Free energy of the attractive lattice gas on the king's-move lattice

The infinite king's-move lattice has a site at each integer (x,y). Bonds join sites that differ by (1,0), (0,1), (1,−1) or (1,1). Each site holds n = 0 or 1 particles. The Boltzmann weight has a factor (3/2)^(nᵢnⱼ) for each bond and (1/6)^nᵢ for each site. Bound κ = lim Z^(1/N), where Z sums these weights on a rectangle of N sites with free boundaries. The free energy per site is −kT ln κ.

Bounds are rounded outwards (lower ones down, upper ones up), and the gaps between them come from the printed numbers.

Let λₙ and μₙ be the growth factors of Z per row on an open strip and on a cylinder, with rows of n sites. Building Z column by column instead uses a matrix S that is symmetric, because the weights are mirror symmetric. Rayleigh's principle for S, with half of a strip as trial vector, gives κ^(n−m) ≥ λₙ/λₘ for odd m < n, and tr Sⁿ gives κⁿ ≤ μₙ for even n (Calkin–Wilf).

Each growth factor is the top eigenvalue of a transfer matrix T. Rows equivalent under spatial symmetry form one class. Entry (i, j) sums the weights of all rows of class j that can follow one of class i.

Strip of 1, on 0, 1: 12T = [12 2; 12 3], so λ₁ = (15 + √177)/24 ≈ 1.1793.
Strip of 2, on 00, 01, 11: 384T = [384 128 16; 384 192 36; 384 288 81] maps (37, 44, 56) to (20736, 24672, 31416), so 20736/37 ≤ 384λ₂ ≤ 31416/56. Numerically, λ₂ ≈ 1.4598.
Cylinder of 2, joined both ways round, on 00, 01, 11: 3072T = [3072 1024 192; 3072 1920 648; 3072 3456 2187] maps (4, 6, 11) to (20544, 30936, 57081), so 20544/4 ≤ 3072μ₂ ≤ 57081/11. Numerically, μ₂ ≈ 1.6778.
Strip of 3, on 000, 001, 010, 011, 101, 111: 36864T = [36864 12288 6144 3072 1024 384; 36864 15360 9216 5760 1536 864; 36864 18432 9216 6912 2304 1296; 36864 23040 13824 12960 3456 2916; 36864 18432 13824 10368 2304 1944; 36864 27648 20736 23328 5184 6561] maps (9, 11, 12, 16, 14, 22) to (612608, 744000, 816480, 1071000, 941328, 1474902), so 1071000/16 ≤ 36864λ₃ ≤ 612608/9. Numerically, λ₃ ≈ 1.8386.
Cylinder of 3, on 000, 001, 011, 111: 32768T = [32768 16384 4096 512; 32768 24576 9216 1728; 32768 36864 20736 5832; 32768 55296 46656 19683] maps (12, 17, 28, 54) to (814080, 1162368, 1915440, 3702498), so 814080/12 ≤ 32768μ₃ ≤ 3702498/54. Numerically, μ₃ ≈ 2.0821.

Each eigenvalue lies between a Rayleigh quotient and the largest ratio (Tv)ᵢ/vᵢ of a positive vector (Collatz–Wielandt), and what follows uses those enclosures unrounded, or the exact values. The table skips some odd n, takes the best m, and gives the least gap so far in ln κ over the estimated entropy, Δ ≈ 0.626 per site.
n | m | κ ≥ | κ ≤ | gap/Δ | time
2 | 1 | 1.2377 | 1.2953 | 7.3% | <0.01 s
3 | 1 | 1.2485 | – | 5.9% | <0.01 s
4 | 3 | 1.2676 | 1.2736 | 0.75% | <0.01 s
5 | 3 | 1.2691 | – | 0.57% | <0.01 s
6 | 5 | 1.27183 | 1.27256 | 0.092% | <0.01 s
8 | 7 | 1.272392 | 1.272486 | 0.012% | <0.01 s
10 | 9 | 1.272467 | 1.272480 | 0.0016% | <0.01 s
12 | 11 | 1.2724772 | 1.2724789 | 0.00021% | 0.03 s
14 | 13 | 1.27247856 | 1.27247878 | 2.8×10⁻⁵% | 0.1 s
16 | 15 | 1.272478738 | 1.272478766 | 3.5×10⁻⁶% | 0.6 s

Altogether 0.240966760 ≤ ln κ ≤ 0.240966783. With all weights raised to the powers 1 ∓ 0.0005, μ₁₆ gives κ ≤ 1.272724098 and κ ≤ 1.272233560. As ln κ is convex in that power, chords to κ ≥ 1.272478738 bound its slope, the mean log weight per site: −0.38561 ≤ ⟨ln w⟩ ≤ −0.38539. So the entropy has 0.62635 ≤ ln κ − ⟨ln w⟩ ≤ 0.62658.